Is the CCSD density matrix that of any state? CPO⁻ with C–P at 2.3 Å, (10e, 9o)

The model geometry is linear, with these bond lengths in Å: C–P 1.60; P–O 1.53. From there C–P is set to 2.3 Å, the pieces moving rigidly. H is the Coulomb Hamiltonian of 10 electrons in the 9 natural orbitals of a ¹A₁ CASSCF/cc-pVDZ solution, with 10 inner orbitals (6 a₁, 2 b₁, 2 b₂) kept full. This finite model is defined by its integrals in double precision, and its lower bounds say nothing about the continuum.

Orbitals (C2v labels; main atomic weights):
1 (a₁): σ(C–P, P–O); P 3s 44%, O 2p 31%
2 (a₁): σ(C–P, P–O); C 2s 58%, O 2p 23%
3 (a₁): σ*(C–P, P–O); P 3s 31%, C 2s 20%, P 3p 16%
4 (b₁), 5 (b₂): π(C–P); C 2p 54%, P 3p 37%
6 (b₁), 7 (b₂): π*(C–P); C 2p 46%, P 3p 45%
8 (a₁): σ*(C–P); C 2p 72%, P 3s 15%
9 (a₁): σ*(C–P, P–O); P 3p 48%, O 2p 15%, non-valence 14%

The determinant Φ with occupations |222220000⟩ lies at −453.1478 hartree. E is H's lowest singlet eigenvalue, in millihartree (mEh) from there, and −E will be called the correlation energy. Which positivity conditions do the CCSD moments break, and does that take the CCSD energy below E?

Energy bounds are rounded outwards (lower ones down, upper ones up), and the Hartree–Fock, MP2, CCSD and CCSD(T) energies towards E. The bounds' gaps, and the percentages that follow, come from the printed numbers.

⟨H⟩ is linear in the one- and two-electron density matrices (the moments), so its minimum under conditions that every state obeys is a lower bound, here certified in interval arithmetic. The minimizing moments are called the optimum. With annihilators a, occupations n = a†a and their total N, ⟨B†B⟩ ≥ 0 for any linear combination B of monomials aa (D), a†a† (Q) or a†a (G). For aaa (T1) or a†aa (T2), the three-electron terms cancel in ⟨B†B + BB†⟩ ≥ 0. The moments are spin-invariant, and obey the sum rules ⟨X(N − 10)⟩ = ⟨XS_z⟩ = 0 for X = 1 or a†a.

Full CI (1,436 ¹A₁ functions) gives a state Ψ with the leading weights |222220000⟩ 0.697, |222022000⟩ 0.069, |222200200⟩ 0.069, |222111100⟩ 0.061, |222002200⟩ 0.018, |221121010⟩ 0.017. Ψ proves E ≤ −208.15 and is numerically exact, so a lower bound's gap to that is its own slack. MP2, CCSD (iterated from the CISD amplitudes) and CCSD(T) are floating-point values for the same H, on the restricted Hartree–Fock solution that Φ relaxes to. Its HOMO–LUMO gap is 0.32 hartree. In mEh from Φ, it lies at −20.30, MP2 at −106.79, CCSD at −199.22 and CCSD(T) at −225.57.

The CCSD moments are symmetrized matrix elements between its left (Λ) and right states. They obey the sum rules and give its energy, but since the two states differ, squares need not be positive. Like the optima, they are uncertified. In this selection, n with no arrow counts both spins, and S is an orbital's spin.
rounded mean of | Ψ | CCSD | DQG+T1+T2 | DQG
n₁ | 1.988 | 1.989 | 1.987 | 1.979
n₂ | 1.979 | 1.982 | 1.978 | 1.962
n₃ | 1.915 | 1.934 | 1.907 | 1.887
n₄ | 1.714 | 1.782 | 1.705 | 1.710
n₅ | 1.714 | 1.762 | 1.705 | 1.710
n₆ | 0.289 | 0.224 | 0.298 | 0.290
n₇ | 0.289 | 0.241 | 0.298 | 0.290
n₈ | 0.095 | 0.072 | 0.105 | 0.149
n₉ | 0.016 | 0.015 | 0.017 | 0.023
a†₆↑a†₆↓a₄↓a₄↑ | −0.274 | −0.247 | −0.271 | −0.262
a†₈↑a†₈↓a₃↓a₃↑ | −0.098 | −0.081 | −0.098 | −0.096
a†₈↑a†₈↓a₂↓a₂↑ | −0.058 | −0.059 | −0.059 | −0.077
S₄·S₅ | −0.047 | −0.069 | −0.052 | −0.066
S₆·S₈ | −0.015 | −0.016 | −0.017 | −0.022

An eigenvalue is the least value of a condition's mean square over B with coefficients of norm 1. For the CCSD moments:
condition | eigenvalue | its operator B
D | −0.021 | 0.87 a₆↓a₆↑ − 0.34 a₇↓a₇↑ + 0.24 a₄↓a₄↑ − 0.22 a₈↓a₈↑ + …
Q | −0.022 | 0.90 a†₄↑a†₄↓ − 0.32 a†₅↑a†₅↓ + 0.25 a†₆↑a†₆↓ + …
G | −0.041 | 0.51 a†₄↑a₆↑ + 0.51 a†₄↓a₆↓ + 0.40 a†₅↑a₇↑ + 0.40 a†₅↓a₇↓ − 0.17 a†₃↑a₈↑ + …
T1 | −0.021 | 0.53 a₇↑a₆↓a₄↑ − 0.52 a₇↑a₆↑a₄↓ + 0.47 a₆↓a₆↑a₅↑ − 0.25 a₇↓a₇↑a₅↑ − 0.25 a₇↑a₄↓a₄↑ + …
T2 | −0.054 | 0.44 n₆↑a₄↑ + 0.30 n₆↓a₄↑ − 0.28 a†₄↓a₆↓a₄↑ − 0.28 a†₅↓a₇↓a₄↑ − 0.24 a†₅↑a₇↑a₄↑ + …

CCSD violates D, for example on orbitals 4 [π(C–P)] and 6 [π*(C–P)]. Take B₁ = a₄↓a₄↑ and B₂ = a₆↓a₆↑.
rounded mean of | Ψ | CCSD
B₁†B₁ = n₄↑n₄↓ | 0.813 | 0.835
B₂†B₂ = n₆↑n₆↓ | 0.100 | 0.056
B₁†B₂ = a†₄↑a†₄↓a₆↓a₆↑ | −0.274 | −0.247
In the last column the cross term's size exceeds the Cauchy–Schwarz limit √(0.835×0.056) = 0.216. For B = B₁ + 3B₂, ⟨B†B⟩ = 0.835 + 9×0.056 − 6×0.247 = −0.143, against 0.069 in Ψ.

CCSD violates Q, for example on orbitals 4 [π(C–P)] and 6 [π*(C–P)]. Take B₁ = a†₆↑a†₆↓ and B₂ = a†₄↑a†₄↓.
rounded mean of | Ψ | CCSD
B₁†B₁ = (1−n₆↑)(1−n₆↓) = 1 − n₆↑ − n₆↓ + n₆↑n₆↓ | 0.811 | 0.832
B₂†B₂ = (1−n₄↑)(1−n₄↓) = 1 − n₄↑ − n₄↓ + n₄↑n₄↓ | 0.098 | 0.053
B₁†B₂ = a₆↓a₆↑a†₄↑a†₄↓ = a†₄↑a†₄↓a₆↓a₆↑ | −0.274 | −0.247
In the last column the cross term's size exceeds the Cauchy–Schwarz limit √(0.832×0.053) = 0.210. For B = B₁ + 3B₂, ⟨B†B⟩ = 0.832 + 9×0.053 − 6×0.247 = −0.173, against 0.049 in Ψ.

CCSD violates G, for example on orbitals 4, 5 [π(C–P)] and 6, 7 [π*(C–P)]. Take B₁ = a†₆↓a₅↓ and B₂ = a†₄↑a₇↑.
rounded mean of | Ψ | CCSD
B₁†B₁ = n₅↓(1−n₆↓) = n₅↓ − n₅↓n₆↓ | 0.754 | 0.787
B₂†B₂ = (1−n₄↑)n₇↑ = n₇↑ − n₄↑n₇↑ | 0.041 | 0.018
B₁†B₂ = a†₅↓a₆↓a†₄↑a₇↑ = −a†₄↑a†₅↓a₇↑a₆↓ | 0.123 | 0.141
In the last column the cross term's size exceeds the Cauchy–Schwarz limit √(0.787×0.018) = 0.119. For B = B₁ − 5B₂, ⟨B†B⟩ = 0.787 + 25×0.018 − 10×0.141 = −0.173, against 0.549 in Ψ.

CCSD violates T1, for example on orbitals 4 [π(C–P)], 6 [π*(C–P)] and 9 [σ*(C–P, P–O)]. Take B₁ = a₉↑a₆↓a₆↑ and B₂ = a₉↑a₄↓a₄↑ (braces are anticommutators).
rounded mean of | Ψ | CCSD
{B₁†, B₁} = n₆↑n₆↓n₉↑ + (1−n₆↑)(1−n₆↓)(1−n₉↑) = 1 − n₆↑ − n₆↓ − n₉↑ + n₆↑n₆↓ + n₆↑n₉↑ + n₆↓n₉↑ | 0.806 | 0.824
{B₂†, B₂} = n₄↑n₄↓n₉↑ + (1−n₄↑)(1−n₄↓)(1−n₉↑) | 0.104 | 0.061
{B₁†, B₂} = [n₉↑ + (1−n₉↑)]a†₆↑a†₆↓a₄↓a₄↑ = a†₆↑a†₆↓a₄↓a₄↑ | −0.274 | −0.247
In the last column the cross term's size exceeds the Cauchy–Schwarz limit √(0.824×0.061) = 0.224. For B = B₁ + 3B₂, ⟨B†B + BB†⟩ = 0.824 + 9×0.061 − 6×0.247 = −0.109, against 0.098 in Ψ.

CCSD violates T2, for example on orbitals 1 [σ(C–P, P–O)], 4 [π(C–P)] and 6 [π*(C–P)]. Take B₁ = a†₁↓a₆↓a₆↑ and B₂ = a†₁↓a₄↓a₄↑.
rounded mean of | Ψ | CCSD
{B₁†, B₁} = (1−n₁↓)n₆↑n₆↓ + n₁↓(1−n₆↑)(1−n₆↓) = n₁↓ − n₁↓n₆↑ − n₁↓n₆↓ + n₆↑n₆↓ | 0.808 | 0.827
{B₂†, B₂} = (1−n₁↓)n₄↑n₄↓ + n₁↓(1−n₄↑)(1−n₄↓) | 0.102 | 0.058
{B₁†, B₂} = [(1−n₁↓) + n₁↓]a†₆↑a†₆↓a₄↓a₄↑ = a†₆↑a†₆↓a₄↓a₄↑ | −0.274 | −0.247
In the last column the cross term's size exceeds the Cauchy–Schwarz limit √(0.827×0.058) = 0.219. For B = B₁ + 3B₂, ⟨B†B + BB†⟩ = 0.827 + 9×0.058 − 6×0.247 = −0.133, against 0.082 in Ψ.

The lower bounds L are:
conditions | L | gap over −E | seconds
DQ | −2031.03 | 876% | 0.2
DQG | −237.16 | 14% | 0.2
DQG+T1 | −227.07 | 9.1% | 0.6
DQG+T1+T2 | −212.80 | 2.2% | 3.7
Each comes with an identity ⟨H⟩ − L = a sum of squares, which holds for any moments that obey the sum rules. Split by condition, the certificates found give, in mEh:
certificate | moments | D | Q | G | T1 | T2 | rounding | ⟨H⟩ − L
DQ | Ψ | 176.91 | 1645.96 | – | – | – | 0.01 | 1822.88
DQ | CCSD | 172.24 | 1659.57 | – | – | – | 0.00 | 1831.81
DQG | Ψ | 1.04 | 8.20 | 19.75 | – | – | 0.02 | 29.01
DQG | CCSD | 0.88 | 9.17 | 27.89 | – | – | 0.00 | 37.94
DQG+T1 | Ψ | 0.07 | 1.94 | 9.14 | 7.77 | – | 0.00 | 18.92
DQG+T1 | CCSD | 0.08 | 4.01 | 19.22 | 4.55 | – | −0.01 | 27.85
DQG+T1+T2 | Ψ | 0.00 | 0.16 | 0.82 | 0.00 | 3.66 | 0.01 | 4.65
DQG+T1+T2 | CCSD | 0.00 | 1.14 | 3.38 | 0.00 | 9.07 | −0.01 | 13.58

CCSD is at least 8.93 mEh above E (about 4.3% of −E), although no state has its moments. Only DQG+T1+T2 shows that CCSD(T) is below E, and puts it at least 12.77 mEh below (about 6.1% of −E). MP2 is at least 101.36 mEh above E (about 49% of −E).